Ground-state conditions that use the Hamiltonian: 6 electrons in 6 orbitals of propionitrile with its C3–N bond stretched to 2.35 Å

Propionitrile (C₃H₅N, SMILES CCC#N, with its heavy atoms numbered from the left), with its C3–N bond stretched from 1.14 to 2.35 Å. Its heavy atoms lie in the xy plane. We keep 6 electrons in 6 atom-centred combinations of RHF/6-31G orbitals, and freeze the other 24. They are 1 = s(N), 2 = p(C3), 3 = p(N), 4 = pz(C3), 5 = pz(N), 6 = p′(N).

H = Σ h_pq E_pq + ½ Σ (pq|rs)(E_pq E_rs − δ_qr E_ps), where E_pq = a_p†a_q + b_p†b_q, and a and b annihilate up and down electrons. Our bounds are for this finite model, defined by these rounded integrals, with h_pq = h_qp, (pq|rs) = (qp|rs) = (rs|pq) and all others zero. All energies are in millihartree.
h11 = −3563, h22 = −1366, h33 = −2998, h44 = −1365, h55 = −2998, h66 = −3127, h13 = −1, h16 = −32, h23 = 3, h45 = 3
(11|11) = 679, (11|22) = 216, (11|33) = 638, (11|44) = 216, (11|55) = 638, (11|66) = 676, (22|22) = 585, (22|33) = 216, (22|44) = 526, (22|55) = 214, (22|66) = 236, (33|33) = 647, (33|44) = 214, (33|55) = 583, (33|66) = 616, (44|44) = 583, (44|55) = 216, (44|66) = 236, (55|55) = 647, (55|66) = 616, (66|66) = 728
(13|13) = 130, (15|15) = 130, (16|16) = 137, (23|23) = 2, (24|24) = 29, (26|26) = 3, (35|35) = 32, (36|36) = 34, (45|45) = 2, (46|46) = 3, (56|56) = 34
(11|16) = −3, (11|23) = −9, (11|45) = −9, (22|16) = 35, (22|23) = −15, (22|45) = −13, (33|16) = 5, (33|23) = −9, (33|45) = −8, (44|16) = 35, (44|23) = −13, (44|45) = −14, (55|16) = 5, (55|23) = −8, (55|45) = −9, (66|16) = 9, (66|23) = −9, (66|45) = −9
(12|13) = −3, (12|26) = 1, (12|36) = 1, (13|26) = 1, (13|36) = 4, (14|15) = −3, (14|46) = 1, (14|56) = 1, (15|46) = 1, (15|56) = 4, (16|23) = 2, (16|45) = 2, (23|45) = 1, (24|25) = −1, (24|34) = −1, (24|35) = 1, (25|35) = −1, (26|36) = −1, (34|35) = −1, (46|56) = −1

We want to raise a lower bound on the energy E of the lowest singlet by using that it is an eigenstate, and not just any state. The variational 2-RDM (two-electron reduced density matrix) lower bound, or bootstrap, is a semidefinite program. Its unknowns are the one- and two-body moments (expectation values), and it minimizes ⟨H⟩ under conditions that the true state meets. The moments that it finds, the minimizer, need not be those of any state. They can be taken real, and averaged over spin rotations and the changes of orbitals' signs that leave H unchanged. They obey the sum rules ⟨N⟩ = 6, ⟨E_pq N⟩ = 6⟨E_pq⟩ and ⟨S²⟩ = 0, with ⟨b_p†a_q S₊⟩ = 0 since S₊ = Σ a_p†b_p annihilates a singlet. The usual conditions are ⟨O†O⟩ ≥ 0 for every O that removes two electrons (the P condition), adds two (Q) or moves one (G), and each splits into a singlet and a triplet block by the spin of O. We first tried the removal, attachment and spin-flip conditions below on top of P, Q and G, with thresholds just under the exact ones, but together they closed under 1% of the gap. So, to give them more to do, we start with P and Q alone. At each step we try further conditions, going on to larger ones, up to a limit, if none gains much. We shortlist them by their results, and from that list keep the cheapest that gains at least half as much as the best.

For orbital 1, say, α1 = a1†a1, β1 = b1†b1, α1′ = 1 − α1, n1 = E11, m1 = 2 − n1, q1 = n1 − 1, S1 is its spin, and z1, s1 and d1 project on zero, single and double occupation. A configuration lists the number of electrons in each orbital. The upper bound comes from a trial state, here the lowest singlet eigenvector, at −10569.235. Its main configurations, with their weights rounded down, are 211020 44.3%, 202110 40.8%, 202020 6.6%, 211110 2.6%, 211002 1.7%, 200112 1.5%. Numbers are computed in floating point unless they are called proved. Proved bounds are rounded outwards. Unproved energies and gains can be off by 1 in their last digit, as we round them so that they add up. Working uses the printed numbers, an expectation value given without working uses the unrounded moments, and a 0 may be a small number rounded.

If O takes the state into sectors whose energies are all at least E + Δ, then ⟨O†[H, O]⟩ ≥ Δ⟨O†O⟩. With O a combination of single annihilators (removal) or creators (attachment), this is a matrix condition on the two-body moments, as in the extended Koopmans theorem. For spin flips, O is a combination of the a_p†b_q, and we add the same inequality for O†, which cancels the three-body terms.

We need proved thresholds Δ. The trial state proves E ≤ −10569.235, and P, Q and G prove these bounds on the neighbouring sectors, all rounded outwards.
Removing an electron gives a doublet, at least −10266.246. So removal energies are at least −10266.246 − (−10569.235) ≥ 302.
Adding an electron gives a doublet, at least −10540.100. So attachment energies are at least −10540.100 − (−10569.235) ≥ 29.
Flipping a spin gives a triplet, at least −10635.569. So spin-flip energies are at least −10635.569 − (−10569.235) ≥ −67.

Step 1. P and Q give −10840.179, which leaves a gap of 270.944. We show a few of the moments, rounded, in units of 10⁻³. We mostly pick ones that differ a lot from the trial state's, or that a test below depends on.
moment | meaning | trial state | minimizer
q3 | excess electrons in p(N) | 464 | −1
q5 | excess electrons in pz(N) | 498 | 0
q2q4 | excess electrons in p(C3) times excess electrons in pz(C3) | 61 | −898
q3q4 | excess electrons in p(N) times excess electrons in pz(C3) | −59 | 879
E61 | an electron from s(N) to p′(N) | −24 | −87
E61² | a pair from s(N) to p′(N) | −187 | −656
E61q5 | an electron from s(N) to p′(N), times excess electrons in pz(N) | −10 | 445
Against the trial state, the minimizer changes the terms of H that move no electrons by −129.63. Among the others, it saves most on moving a pair from s(N) to p′(N) (−64.19), then an electron from s(N) to p′(N) (−64.19), then a pair from s(N) to pz(N) (−28.11).

The largest Δ at which each condition holds in the trial state is 312 for removal, 136 for attachment and −24 for spin flips, and in the minimizer 329, −623 and 13. That leaves out the eigenvectors of the right-hand side's matrix with eigenvalues under 0.0001.

At each step we search separately for broken removal, attachment and spin-flip inequalities, and reserve up to two numbered tests for them in this step, and up to one in each later step, even if other kinds of test promise more. To find the other numbered tests, we scan thousands of simple inequalities at the minimizer, and pick a few that it breaks, favouring short ones with a large estimated gain.

(1) This tests the energy of adding an electron to s(N) and p′(N), with O = a1† + a6†. We write out the commutator's largest terms, with the moments as plain numbers, and add the others last.
⟨O†[H, O]⟩ = ⟨−632 E61q3 − 632 E61q5 − 1239 m1 + 609 m1n6 − 205 + 471 n6 − 676 z1 + …⟩ = −632(0.4459) − 632(0.4455) − 1239(0.2108) + 609(0.4113) − 205 + 471(0.3096) − 676(0.2018) + 365.9 ≈ −403.76
⟨O†O⟩ = ⟨1 + ½ m1 − ½ n6 − E61⟩ = 1.0378
With Δ = 29, ⟨O†[H, O]⟩ − Δ⟨O†O⟩ = −403.76 − 29(1.0378) ≈ −433.86, which is impossible. The trial state gives 111.36. Mixing in 433.86/545.22 ≈ 80% of the trial state would repair it, so alone it can close at most that much of the gap.

(2) An odd number of electrons in s(N) and p(N) leaves a net spin. With Y = m1 − 2 q2 + q3 − 2 q4 and T = S1 − S3, Y + 2Tz is odd, so its square is at least 1, and averaging over rotations gives 3Y² + 4T² ≥ 3.
⟨Y²⟩ = ⟨9 + m1 + 2 z1 − 4 s2 − s3 − 4 s4 − 4 m1q2 + 2 m1q3 − 4 m1q4 − 4 q2q3 + 8 q2q4 − 4 q3q4⟩ = 9000 + 211 + 2(202) − 4(948) − 795 − 4(947) − 4(114) + 2(−12) − 4(114) − 4(−64) + 8(−898) − 4(879) = −10140
⟨T²⟩ = ⟨¾ s1 + ¾ s3 − 2 S1·S3⟩ = ¾(−193) + ¾(795) − 2(52) = 347.5
⟨3Y² + 4T² − 3⟩ = 3(−10140) + 4(347.5) − 3000 = −32030, which is impossible. The trial state gives 20860. So alone it can close at most 32030/52890 ≈ 61% of the gap.

Erdahl's T1 condition is ⟨O†O + OO†⟩ ≥ 0 for any sum O of products of three annihilators. The three-body terms cancel. T2 is like T1, but for products of a creator followed by two annihilators. Braces limit O to some orbitals. Three sets in braces give the orbitals for each of O's three factors. Doublet or quartet limits O to that spin.
A condition's cost is its number of Lagrange multipliers: one for an equation or inequality, and r(r + 1)/2 for each spin block with r rows, which makes 2034 for P, Q and G. Its least eigenvalue is that of its matrix at the current minimizer, in the moments' units, with a row for each distinct product of operators. Its gain is the rise in the bound when we add it and solve again.
To search for good orbitals for a type of condition, we estimate the gains of many choices, solve with up to three of the most promising, and list the best. Other candidates may just take the orbitals of a numbered test. In all we solve with 12 conditions, and list 9.
condition | cost | least eigenvalue | gain
(2) alone | 1 | – | 72.308
(1) alone | 1 | – | 25.439
attachment energies ≥ 29 | 21 | – | 54.062
removal energies ≥ 302 | 21 | – | 0.000
T1 on {2,4,5} | 37 | −446 | 108.024
quartet T2 on {3,5,6}†{2,4,5}{3,4,5} | 171 | −438 | 145.036
triplet G | 666 | −129 | 24.277
spin-flip energies ≥ −67 | 666 | – | 0.000
singlet G | 666 | −1176 | 264.276
We keep quartet T2 on {3,5,6}†{2,4,5}{3,4,5}, and the gap falls to 125.908.

Step 2.
moment | meaning | trial state | minimizer
n6 | electrons in p′(N) | 91 | 460
q2q4 | excess electrons in p(C3) times excess electrons in pz(C3) | 61 | −228
q3q5 | excess electrons in p(N) times excess electrons in pz(N) | 58 | −497
E61 | an electron from s(N) to p′(N) | −24 | −13
E61q4 | an electron from s(N) to p′(N), times excess electrons in pz(C3) | 10 | −381

(3) X = −q2 − q4, or 2 less the electrons in p(C3) and pz(C3), takes integer values, so X² ≥ X.
⟨X⟩ = ⟨−q2 − q4⟩ = −(−373) − (−380) = 753
⟨X²⟩ = ⟨2 − s2 − s4 + 2 q2q4⟩ = 2000 − 623 − 616 + 2(−228) = 305
⟨½X(X − 1)⟩ = ½(305) − ½(753) = −224, which is impossible. The trial state gives 70. So alone it can close at most 224/294 ≈ 76% of the gap.

T2′ extends T2 by letting each of its two squares add its own single annihilators, on any of the same orbitals, to O.
(4) This tests the amplitude for moving an electron from s(N) to p′(N) with the T2′ operators u = a1E16, v = n4a1 and w = q2a1, writing (u,v) for ⟨u†v + vu†⟩.
(u,u) = ⟨m1 − z1 − 2 S1·S6⟩ = 173 − 169 − 2(−1) = 6
(v,v) = ⟨2 + 2 q4 − s4⟩ = 2000 + 2(−380) − 616 = 624
(w,w) = ⟨1 − s2⟩ = 1000 − 623 = 377
(u,v) = ⟨E61 + E61q4⟩ = −13 + (−381) = −394
(u,w) = ⟨E61q2⟩ = −379
(v,w) = ⟨q2 + q2q4⟩ = −373 + (−228) = −601
For O = u + v + w, (O,O) = 6 + 624 + 377 + 2(−394) + 2(−379) + 2(−601) = −1741, which is impossible. The trial state gives 108.

The stability condition is ⟨[O†, [H, O]]⟩ ≥ 0 for every combination O of the E_pq, which keeps N and S and so can't lower the energy.
We solve with 15 conditions, and list 11.
condition | cost | least eigenvalue | gain
(4) alone | 1 | – | 44.932
(3) alone | 1 | – | 24.770
(3) for every choice of orbitals | 15 | – | 24.770
attachment energies ≥ 29 | 21 | – | 27.822
removal energies ≥ 302 | 21 | – | 0.000
T1 on {1,2,6} | 37 | −125 | 14.098
quartet T2 on {1}†{1,4,5,6}{3,4,5,6} | 55 | −102 | 20.722
stability condition | 666 | – | 0.000
singlet G | 666 | −640 | 120.145
triplet G | 666 | −119 | 18.015
spin-flip energies ≥ −67 | 666 | – | 0.007
We keep singlet G, and the gap falls to 5.763.

Step 3. The unit is now 10⁻⁴.
moment | meaning | trial state | minimizer
z1 | s(N) empty | 93 | 264
S1·S4 | spin correlation of s(N) and pz(C3) | −1 | 51
S2·S5 | spin correlation of p(C3) and pz(N) | −24 | −232
S3·S4 | spin correlation of p(N) and pz(C3) | −24 | −263
E61² | a pair from s(N) to p′(N) | −1874 | −2387

(5) This tests the spins and occupations of s(N) and pz(C3) with the T2′ operators u = a1E14 and v = m1a4.
(u,u) = ⟨m1 − z1 − 2 S1·S4⟩ = 310 − 264 − 2(51) = −56, which is already impossible
(v,v) = ⟨m1 + 2 z1⟩ = 310 + 2(264) = 838
(u,v) = ⟨½ m1 + z1⟩ = ½(310) + 264 = 419
For O = 2u − v, (O,O) = 4(−56) + 838 − 4(419) = −1062, which is impossible. The trial state gives 24.6.

(6) The spin of s(N) can't pair fully with p(C3), pz(C3) and p′(N) at once. They have spin j ≤ 3/2, and its product with a spin ½ is at least −(j + 1)/2. So S1·(S2 + S4 + S6) ≥ −(5/4) s1.
⟨(5/4) s1 + S1·S2 + S1·S4 + S1·S6⟩ = (5/4)(−217) + 48 + 51 + (−7) ≈ −179, which is impossible. The trial state gives 1.9.

We solve with 13 conditions, and list 9.
condition | cost | least eigenvalue | gain
(4) alone | 1 | – | 0.000
(6) alone | 1 | – | 3.053
removal energies ≥ 302 | 21 | – | 0.000
quartet T2 on {1}†{1,4,6}{3,4,6} | 21 | −114 | 2.505
attachment energies ≥ 29 | 21 | – | 0.000
T2′ on {1}†{1}{4} | 22 | −178 | 2.343
T1 on {3,5,6} | 37 | −103 | 0.115
spin-flip energies ≥ −67 | 666 | – | 0.000
triplet G | 666 | −316 | 3.204
The last addition has cut the gain of (4) from 44.932 to 0.000. We keep (6) alone, and the gap falls to 2.710.

Step 4.
moment | meaning | trial state | minimizer
d6 | p′(N) doubly occupied | 451 | 591
S1·S6 | spin correlation of s(N) and p′(N) | −4 | −13
S2·S5 | spin correlation of p(C3) and pz(N) | −24 | −273
S3·S4 | spin correlation of p(N) and pz(C3) | −24 | −289
E63² | a pair from p(N) to p′(N) | −1784 | −2225
Against the trial state, the minimizer changes the terms of H that move no electrons by +2.28. Among the others, it saves most on moving a pair from p(N) to p′(N) (−1.50), then a pair from pz(N) to p′(N) (−1.18), then a pair from s(N) to p′(N) (−1.00).

(7) This tests the energy of flipping a spin in p′(N), with O = a6†b6.
⟨[O†, [H, O]]⟩ = ⟨−45 E61 + (1096/3) S1·S6 + (272/3) S3·S6 − 35 E61q4 − 35 E61q2 + (272/3) S5·S6 − 2 E61E23 + …⟩ = −45(−0.0295) + (1096/3)(−0.0013) + (272/3)(0.0046) − 35(0.0107) − 35(0.0102) + (272/3)(0.0016) − 2(−0.0517) + 0.33 ≈ 1.12
⟨O†O + OO†⟩ = ⟨n6 − 2 d6⟩ = −0.0298
With Δ = −67, ⟨[O†, [H, O]]⟩ − Δ⟨O†O + OO†⟩ = 1.12 + 67(−0.0298) ≈ −0.88, which is impossible. The trial state gives 0.32. So alone it can close at most 0.88/1.2 ≈ 73% of the gap.

(8) The spin of s(N) can couple to p′(N) only while that holds one electron, and S1·S6 is −¾ in a singlet and ¼ in a triplet. So S1·S6 ≥ −¾ s6.
⟨¾ s6 + S1·S6⟩ = ¾(−298) + (−13) = −236.5, which is impossible. The trial state gives 0.6.

We can ask that a few orbitals have a positive reduced density matrix, with only the electron numbers and spins that the other orbitals can complete. Its higher moments are new unknowns, shared with any other condition on those orbitals. A density matrix has a row for each allowed state. Higher moments are chosen to make the least eigenvalue as large as possible, even where kept conditions share them.
We solve with 13 conditions, and list 9.
condition | cost | least eigenvalue | gain
(7) alone | 1 | – | 0.054
(8) alone | 1 | – | 0.361
density matrix of {1,6} | 15 | −39 | 0.722
attachment energies ≥ 29 | 21 | – | 0.000
removal energies ≥ 302 | 21 | – | 0.000
T1 on {3,5,6} | 37 | −178 | 0.216
quartet T2 on {1,4,6}†{1,5,6}{3,5,6} | 171 | −241 | 0.941
spin-flip energies ≥ −67 | 666 | – | 0.194
triplet G | 666 | −280 | 1.059
The last addition has raised the gain of T1 on {3,5,6} from 0.115 to 0.216. We keep the density matrix of {1,6}, and the gap falls to 1.988.

Step 5.
moment | meaning | trial state | minimizer
S2·S5 | spin correlation of p(C3) and pz(N) | −24 | −186
S3·S4 | spin correlation of p(N) and pz(C3) | −24 | −188
E61 | an electron from s(N) to p′(N) | −237 | −266
E31E62 | electrons from s(N) to p(N) and from p(C3) to p′(N) | −6 | −650
E51E64 | electrons from s(N) to pz(N) and from pz(C3) to p′(N) | −4 | −637

(9) This tests the amplitude for moving two electrons from s(N) and p(C3) to p(N) and p′(N) with the G operators u = b1†a6, v = b3†a2 and w = b5†a4.
⟨u†u⟩ = ⟨β1′α6⟩ = ⟨¼ m1n6 + ⅓ S1·S6⟩ = 101
⟨v†v⟩ = ⟨α2β3′⟩ = ⟨¼ + ¼ q2 − ¼ q3 − ¼ q2q3 + ⅓ S2·S3⟩ = 137
⟨w†w⟩ = ⟨α4β5′⟩ = ⟨¼ + ¼ q4 − ¼ q5 − ¼ q4q5 + ⅓ S4·S5⟩ = 106
⟨u†v⟩ = ⟨−a6†b3†b1a2⟩ = ⟨−⅓ E31E62 − ⅙ E61E32⟩ = 204
⟨u†w⟩ = ⟨−a6†b5†b1a4⟩ = ⟨−⅓ E51E64 − ⅙ E61E54⟩ = 201
⟨v†w⟩ = ⟨−a2†b5†b3a4⟩ = ⟨−⅙ E23E54 − ⅓ E53E24⟩ = −125
For O = u − v − w, ⟨O†O⟩ = 101 + 137 + 106 − 2(204) − 2(201) + 2(−125) = −716, which is impossible. The trial state gives 156. So alone it can close at most 716/872 ≈ 82% of the gap.

We solve with 34 conditions, and list 12. From a long list like this one we also drop some at random, but never the best of all.
condition | cost | least eigenvalue | gain
(9) alone | 1 | – | 0.167
removal energies ≥ 302 | 21 | – | 0.000
quartet T2 on {2,6}†{1,6}{3,6} | 21 | −133 | 0.084
attachment energies ≥ 29 | 21 | – | 0.000
T1 on {2,3,6} | 37 | −127 | 0.014
T1 on {1,2,3,6} | 220 | −218 | 0.182
spin-flip energies ≥ −67 | 666 | – | 0.000
triplet G | 666 | −281 | 0.337
density matrix of {1,2,3,6} | 860 | −8.4 | 0.543
T1 on {1,2,3,5,6} | 875 | −219 | 0.312
quartet T2 on {1,3,5,6}†{1,2,3,5,6}{2,3,4,5,6} | 1830 | −283 | 0.851
all of T1 | 2695 | −293 | 0.751
We keep the density matrix of {1,2,3,6}, and the gap falls to 1.445.

How much does the threshold matter? The least attachment energy, from the sectors' lowest eigenvalues, is 66.4. We impose the attachment condition with several thresholds, valid or not.
Δ | bound at the start | with our other additions
−71 | −10803.852 | −10570.680
29 | −10786.117 | −10570.680
140 | −10683.661 | −10570.474
155 | −10665.236 | −10567.238
235 | −10531.184 | over 100 above the trial state
From Δ = 155 on, a result lies above the trial state's −10569.235. So a threshold that is only guessed can give a false bound.

Our five additions cost 1713. Leaving out each addition in turn would lose 0.037, 84.238, 0.404, 0.000 and 0.543. So the density matrix of {1,6} could now be dropped. For comparison, P, Q and G leave 2.582 alone, or 0.178 with all of T2′.

For the conditions that we kept, the Lagrange multipliers write H as a constant plus terms with nonnegative expectation values (a sum-of-squares certificate, too long to print). Rounding them and the trial state, checking in exact arithmetic and rounding the result outwards proves −10570.681 ≤ E ≤ −10569.235.
Evaluating the certificate in the trial state shows where the remaining gap is, rounded so as to add up: 0.409 in P, 0.231 in Q, 0.018 in quartet T2 on {3,5,6}†{2,4,5}{3,4,5}, 0.682 in singlet G, 0.033 in (6) and 0.072 in the density matrix of {1,2,3,6}. The other condition has under 0.001.